Extended Bose–Hubbard model on the two-sublattice square lattice at filling 1

Each site of the infinite two-sublattice square lattice (A and B sites alternate as on a chessboard) holds any number of bosons, n = b†b. An A site (1/2 of all) has 4 neighbours, and a B site has 4 neighbours.
H = −Σ_⟨ij⟩ K_ij + (3/2) Σ_⟨ij⟩ n_i n_j + Σ u_i, with K_ij = b_i†b_j + h.c. and u = 5n(n − 1), to which B sites add 3n.
Bound e, the lowest energy per site at mean density ⟨n⟩ = 1.

Bounds and percentage ranges are rounded outwards (lower ends down, upper ends up). Gaps and other percentages come from the printed numbers.

Anderson's bound writes H as a sum of overlapping cluster Hamiltonians h, each at least its lowest level. A chemical potential handles the density: replacing u by v = u − 5.2n shifts e by −5.2. Each h conserves N = Σ n, so small N can be diagonalized (levels at or near the minimum are rounded down, to certified floors). For the tail of large N, h is bounded by a sum of one-site floors, since ±K_ij ≤ n_i + n_j, and n_i n_j ≥ 0.
A bond, from A to B, has h = −K₁₂ + (3/2)n₁n₂ + ¼v₁ + ¼v₂. On |0, 2⟩, |1, 1⟩, |2, 0⟩ it is [1.4, −√2, 0; −√2, −0.35, −√2; 0, −√2, −0.1]. For N = 0…4 the lowest levels are 0, −1.993, −1.9948, −0.016, 3.951. For whole n the floor is 1.25n² − 3.55n ≥ 3n − 8.4 on A and 1.25n² − 2.8n ≥ 3n − 6.6 on B, so h ≥ 3N − 15, which is at least 0 from N = 5 on. So e ≥ 5.2 + 2 × (−1.9948) ≥ 1.210.

For the star of bonds around an A site, let h be 0.65u − 6.4n at the centre, plus the mean of 0.36u − 4.55n − 2K + 3.06n n_centre over its 4 neighbours. For N = 0…8 the lowest levels are 0, −6.575, −7.993, −8.499, −8.718, −8.7215, −8.491, −8.023, −7.349, and none is below −6.475 from there to N = 18. For whole n the floor is 3.25n² − 11.65n ≥ 2n − 14.3 on the centre and 0.45n² − 1.8175n ≥ 2n − 8.07 on each of 4 tips, so h ≥ 2N − 46.58, which is at least −8.58 from N = 19 on.
For the star of bonds around a B site, let h be 0.64u − 5.46n at the centre, plus the mean of 0.35u − 3.61n − 2K + 2.94n n_centre over its 4 neighbours. For N = 0…9 the lowest levels are 0, −3.876, −4.817, −5.456, −5.898, −6.148, −6.1534, −5.947, −5.552, −4.947, and none is below −4.117 from there to N = 17. For whole n the floor is 3.2n² − 8.74n ≥ 1.4n − 7.48 on the centre and 0.4375n² − 1.84n ≥ 1.4n − 5.96 on each of 4 tips, so h ≥ 1.4N − 31.32, which is at least −6.12 from N = 18 on.
The stars add up to H with u replaced by u − 10.01n, so e ≥ 10.01 + 1/2 × (−8.7215) + 1/2 × (−6.1534) ≥ 2.572.

Trial states bound e from above. The best Gutzwiller product of one-site states that was found has probabilities P(0), P(1), … ≈ 0.063, 0.635, 0.283, 0.019, <0.001, … with |⟨b⟩| = 0.93 on A, and 0.346, 0.569, 0.082, 0.003, <0.001, … with |⟨b⟩| = 0.78 on B. From its unrounded amplitudes, on-site energy 3.271, neighbours' interaction 2.8 and hopping −2.889 give e ≤ 3.182. Products of clusters of 2 sites, holding 1/4 of the bonds, give 3.115. Those of 4 sites, holding 1/2 of the bonds, give 3.042.

In the table, a cluster's bonds first have equal weights within a class, each with its share of its ends. Then each u, n, K_ij and n_i n_j gets its own weight. The chemical potential is optimized for every entry. Sectors up to the listed N are certified one by one, on symmetric states, which hold the lowest level by Perron–Frobenius. A double star is a bond and every bond that touches it. An asterisk means that the tail's floor is reached, so a higher N could do better. Gaps from the reweighted bounds to 3.042 are relative to T = 2.94, the size of the hopping energy in the cluster product.
clusters | sites | N ≤ | states in the largest sector | e ≥ (equal) | e ≥ (reweighted) | gap | seconds
bonds | 2 | 24 | 25 | 1.210 | 1.210 | 62% | 0.1
4-rings | 4 | 10 | 91 | 2.226 | 2.226 | 28% | 0.1
stars | 5, 5 | 19 | 609 | 2.535 | 2.574 | 16% | 2
two 4-rings on one bond | 6 | 23 | 49504 | 2.457 | 2.543* | 17% | 35
double stars | 8 | 24 | 143468 | 2.600* | 2.645* | 14% | 110

For the double stars, leaving the weights of n, of u or of the bonds unoptimized gives 2.643, 2.637 or 2.607. With all weights free, also making equivalent sites agree on every P(n) up to n = 4 gives 2.694. Thus 2.694 ≤ e ≤ 3.042, and the Gutzwiller bound is too high by 4.7% to 17% of T.

With the hopping scaled by s, using reweighted stars:
s | e ≥ | Gutzwiller e ≤ | its largest |⟨b⟩|
1/4 | 4.413 | 4.500 | 0
1/2 | 4.032 | 4.404 | 0.64
3/4 | 3.352 | 3.864 | 0.86
5/4 | 1.747 | 2.429 | 0.97
3/2 | 0.884 | 1.626 | 0.99
2 | −0.918 | −0.081 | 1.01
As e is concave in s, the true hopping energy at s = 1 is at least (−0.918 − 3.042)/1 = −3.96 and at most (3.042 − 4.032)/0.5 = −1.98.